A band-filling lower bound for the infinite-U Hubbard model on the face-centred cubic lattice at n = 4/5

Spin-½ electrons move on an infinite three-dimensional lattice, and the operators c are projected so that no site is doubly occupied. The bond vectors, in the lattice basis, are (1,0,0), (0,1,0), (0,0,1), (1,0,−1), (1,−1,0), (0,1,−1). Each site has twelve bonds.

  H = −Σ_bonds t T_ij,

with T_ij = Σ_σ (c†_iσ c_jσ + h.c.) and n_i = n_i↑ + n_i↓. Here t = −1. There are n = 4/5 electrons per site, and e is the ground-state energy per site. How well does Pauli's principle for the projected operators bound e?

Bounds are rounded outwards (lower ones down, upper ones up), and a tiny safety margin can shift even round values. Gaps and percentages come from the printed numbers.

All sites are equivalent, so a ground state averaged over lattice symmetries and spin rotations has ⟨n_iσ⟩ = 2/5. The projected operators obey {c_iσ, c†_jσ} = δ_ij (1 − n_i,−σ), so a level ε of the hopping matrix holds at most 3/5 of an electron of each spin. For any μ,
  e ≥ 0.8μ + 2 avg f(ε), with f = min(0, τ) and τ = (3/5)(ε − μ),
where avg is the mean over the levels.

The band is ε = 2 cos k₁ + 2 cos k₂ + 2 cos k₃ + 2 cos(k₁ − k₃) + 2 cos(k₁ − k₂) + 2 cos(k₂ − k₃). Let w sum the products of t over the walks of j steps from the origin to each site. By j:
    1: −1 on (−1,0,0), (−1,0,1), (−1,1,0), (0,−1,0), (0,−1,1), (0,0,−1), (0,0,1), (0,1,−1), (0,1,0), (1,−1,0), (1,0,−1), (1,0,0). Σw² = 12.
    2: 12 on (0,0,0); 4 on 18 sites; 2 on 24 sites; 1 on 12 sites. Σw² = 540.
    3: −48 on (0,0,0); −45 on 12 sites; −24 on 6 sites; −18 on 24 sites; −12 on 12 sites; −9 on 24 sites; −6 on 8 sites; −3 on 48 sites; −1 on 12 sites. Σw² = 42240.
    4: 540 on (0,0,0); 360 on 12 sites; 288 on 6 sites; 204 on 24 sites; 148 on 12 sites; 96 on 24 sites; 72 on 8 sites; 52 on 48 sites; 36 on 6 sites; 24 on 36 sites; 16 on 24 sites; 12 on 24 sites; 6 on 24 sites; 4 on 48 sites; 1 on 12 sites. Σw² = 4038300.
    5: −4320 on (0,0,0); −3520 on 12 sites; −2640 on 6 sites; −2080 on 24 sites; −1600 on 12 sites; −1240 on 24 sites; −960 on 8 sites; −710 on 48 sites; −480 on 6 sites; −405 on 12 sites; −370 on 24 sites; −280 on 24 sites; −220 on 24 sites; −160 on 24 sites; −115 on 48 sites; −100 on 24 sites; −50 on 48 sites; −40 on 12 sites; −30 on 24 sites; −25 on 24 sites; −20 on 24 sites; −10 on 48 sites; −5 on 48 sites; −1 on 12 sites. Σw² = 423550512.
The moment M_j = avg ε^j is (−1)^j w at the start, and M_2j = Σw². These and longer walks give M_1 = 0, M_2 = 12, M_3 = 48, M_4 = 540, M_5 = 4320, M_6 = 42240, M_7 = 403200 and M_8 = 4038300.

A site's |t| add up to 12, so x = ε/12 lies in [−1, 1], and any polynomial p(x) ≤ f there gives a bound. It suffices that p ≤ 0 and p ≤ τ, which exact root isolation confirms. The mean of x^j is M_j/12^j.
  μ = 1.3: τ = 0.6ε − 0.78, p = −5.834x² + 4.864x − 1.014, and 1.04 + 2(−1.014 − 5.834 × 1/12) gives e ≥ −1.9604.
  μ = 0.8: τ = 0.6ε − 0.48, p = 4.179x⁴ − 0.707x³ − 7.287x² + 4.547x − 0.733, and 0.64 + 2(−0.733 − 7.287 × 1/12 − 0.707 × 1/36 + 4.179 × 5/192) gives e ≥ −1.8622.
  μ = 1: τ = 0.6ε − 0.6, p = −29.122x⁶ + 23.8x⁵ + 18.526x⁴ − 11.074x³ − 8.906x² + 5.406x − 0.714, and 0.8 + 2(−0.714 − 8.906 × 1/12 − 11.074 × 1/36 + 18.526 × 5/192 + 23.8 × 5/288 − 29.122 × 55/3888) gives e ≥ −1.7602.
For the last, with each entry rounded from its exact value:
ε | τ | f | p
−12 | −7.800 | −7.800 | −38.348
−9 | −6.000 | −6.000 | −10.075
−6 | −4.200 | −4.200 | −4.300
−3 | −2.400 | −2.400 | −2.407
0 | −0.600 | −0.600 | −0.714
3 | 1.200 | 0 | −0.004
6 | 3.000 | 0 | −0.175
9 | 4.800 | 0 | −0.014
12 | 6.600 | 0 | −2.084

Upper bounds come from trial states. Uncorrelated sites, filled at random, have energy 0. A Fermi sea with one fixed spin direction on each site (a net spin of 0.40 per site) gives e ≤ −1.1545. Separate rods holding 13/24 of the bonds, in matrix-product states of bond dimension 50, give e ≤ −0.8435. A gap is the distance from a lower bound to −1.1545, relative to the energy 1.1545 gained over the uncorrelated sites.

Higher degrees use longer walks:
highest degree allowed | μ | lower bound | gap | seconds
2 | 1.3 | −1.9604 | 70% | 0.2
4 | 0.8 | −1.8622 | 61% | 0.1
6 | 1 | −1.7602 | 52% | 0.2
8 | 0.75 | −1.7105 | 48% | 0.2
12 | 0.5 | −1.6741 | 45% | 0.7
16 | 0.56 | −1.6535 | 43% | 0.4
24 | 0.54 | −1.6392 | 42% | 1

Without the projection, the degree-24 bound on the free band is −2.3941, a gap of 107%. The table's last row closes 61% of that.

Anderson's bound instead spreads one cell of H − μN over equivalent terms of an operator h on the sites 011 012 021 101 110 111, numbered from 1, and takes its lowest level over all particle numbers. Sites are named by position, so 100 is the site at (1,0,0). The best weights, at μ = 2.68, round to
  h = 5.58(T_12 + T_13 + T_14 + T_15 + T_26 + T_36 + T_46 + T_56)/8 + 0.2 T_16 + 0.22(T_23 + T_45)/2 − 2.24(n_1 + n_6)/2 − 0.44(n_2 + n_3 + n_4 + n_5)/4.
With 0, 1, 2, … electrons the lowest levels are about 0.00, −2.49, −4.252, −4.230, −4.246, −4.246, −2.68. The proved minimum gives e ≥ −4.2522 + 2.68 × 0.8 = −2.1082. A separate certificate, not shown, has less rounded coefficients, and its own minimum over all particle numbers gives −2.1020.
Below, n varies, and new upper bounds are from mean-field states.
n | no projection | degree 24 | cluster | upper bound
1/8 | −0.4928 | −0.4913 | −0.5001 | −0.4667
1/4 | −0.9488 | −0.9396 | −1.0001 | −0.8501
1/2 | −1.7291 | −1.6004 | −2.0001 | −1.3067
3/4 | −2.3051 | −1.7251 | −2.2121 | −1.2605
4/5 | −2.3941 | −1.6392 | −2.1020 | −1.1545
7/8 | −2.5121 | −1.3731 | −1.5001 | −0.8936
The cluster never beats the degree-24 bound here.

Result: −1.6392 ≤ e ≤ −1.1545, a gap of 42%. The lower bound comes from band filling at degree 24, by a separate certificate that is not shown.